Lower bounds from spin-reflection positivity for a sawtooth ring of 8 triangles in the attractive Hubbard model

The 16 sites have one orbital each, and the 24 bonds are 1–2–…–8, 1–8, 1–9, 1–10, 2–9, 2–11, 3–11, 3–12, 4–12, 4–13, 5–13, 5–14, 6–14, 6–15, 7–15, 7–16, 8–10 and 8–16. The Hamiltonian is H = −t Σ hᵢⱼ + Σ εᵢnᵢ + U Σ nᵢ↑nᵢ↓, where hᵢⱼ = Σσ (c†ᵢσ cⱼσ + h.c.) hops along a bond. Here t = 1 and U = −3, so energies are in units of t. The site energy εᵢ is 3 on sites 1, 2, 3, 4, 5, 6, 7 and 8, and 0 elsewhere.

E(N) is the lowest energy of this finite lattice model with N electrons. We certify E(4) and its even neighbours.

Bounds are rounded outwards (lower ones down, upper ones up), unless marked ≈. Differences and percentages come from the printed numbers, and errors marked < are rounded up.

Every multiplet of 4 electrons has a state with two of each spin. Its amplitudes form a 120×120 matrix W, indexed by the up and down occupations a and b. H acts as L(W) = TW + WT + D∘W, where T is the one-body operator for two spinless fermions, ∘ multiplies entries and D(a, b) = −3a·b. So D is minus a Gram matrix.

Replacing a Hermitian W by |W| can't raise that term and changes no other, so some lowest state has W₀ ⪰ 0 (Lieb). If W ≻ 0 and L(W) ⪰ eW, then E(4) tr(W₀W) = tr(W₀L(W)) ≥ e tr(W₀W). This matrix form of Barta's bound needs only 120×120 factorizations for 14,400 amplitudes. The one-electron levels are −1.562, −1.218 (twice), −0.562 (twice), −0.129 (twice), 0, 2.562, 2.804 (twice), 3.562 (twice), 4.543 (twice) and 5. W = 1 has L(W) = 2T − 6, so the lowest two give e ≈ 2×(−2.780) − 6 = −11.560. The best determinant found gives −7.74795 and a converged Lanczos vector −8.12362. Errors below are measured from the latter, as shares of the correlation energy between the two, 0.37567.

The matrix exp(−βT) is a number-projected BCS state, and multiplying its entries by exp(−gD), a Gutzwiller factor, keeps it positive. With tr W² = 1 and δ = 10⁻⁷ added to the diagonal, the largest e and the Rayleigh quotient bracket E(4) (a dash is below −100):

β | g = 0 | g = 0.05 | g = 0.1 | g = 0.2 | g = 0.3
0.3 | [−9.5, −7.0] | [−9.5, −6.7] | [−9.6, −6.5] | [−9.9, −6.0] | [−10.3, −5.5]
0.5 | [−10.8, −7.72] | [−9.2, −7.72] | [−9.04, −7.63] | [−9.3, −7.27] | [−9.7, −6.8]
0.7 | [−60, −7.78] | [−10.8, −7.90] | [−8.92, −7.91] | [−8.87, −7.69] | [−9.4, −7.29]
1.5 | [–, −7.44] | [−30, −7.71] | [−12.0, −7.88] | [−9.3, −7.93] | [−8.63, −7.66]
3 | [–, −6.9] | [−33, −7.19] | [−20, −7.41] | [−12.5, −7.64] | [−10.4, −7.52]
10 | [–, −6.6] | [−46, −6.8] | [−28, −7.0] | [−17.8, −7.35] | [−14.6, −7.33]

The best lower bound here, at β = 1.5 and g = 0.3, errs by 135%, and the best upper bound, at β = 1.5 and g = 0.2, by 52%. Lanczos vectors grown from W = 1 needn't be positive, so δ is tuned for their lower bounds.

steps | least eigenvalue of W | δ | E(4) ≥ | error | E(4) ≤ | error
4 | −0.01 | 0.03 | −9.24 | 297% | −7.836 | 77%
8 | −0.002 | 0.01 | −8.36 | 63% | −8.075 | 13%
12 | −0.002 | 0.01 | −8.36 | 63% | −8.107 | 4.4%
16 | −2×10⁻⁴ | 0.003 | −8.211 | 23% | −8.1209 | 0.72%
24 | 2×10⁻⁴ | 3×10⁻⁴ | −8.150 | 7.0% | −8.12359 | 0.0080%
32 | 2×10⁻⁴ | 3×10⁻⁵ | −8.1263 | 0.71% | −8.12362 | <0.003%

After 63 Lanczos steps, W's eigenvalues begin 0.471, 0.471, 0.250, 0.250 and 0.242. With δ = 10⁻⁷ it proves −8.12363 ≤ E(4) ≤ −8.12362, in 0.04 s. Other sectors go the same way.

N | size of W | free electrons | E(N) ≥ | E(N) ≤ | E(N) − E(N − 2)
2 | 16 | −3.124 | −4.0927 | −4.0926 | –
4 | 120 | −5.560 | −8.1237 | −8.1236 | [−4.0311, −4.0309]
6 | 560 | −7.996 | −12.0553 | −12.0552 | [−3.9317, −3.9315]

So at N = 4 the next pair costs 0.0992 to 0.0996 more than the last, against 0.000 for free electrons.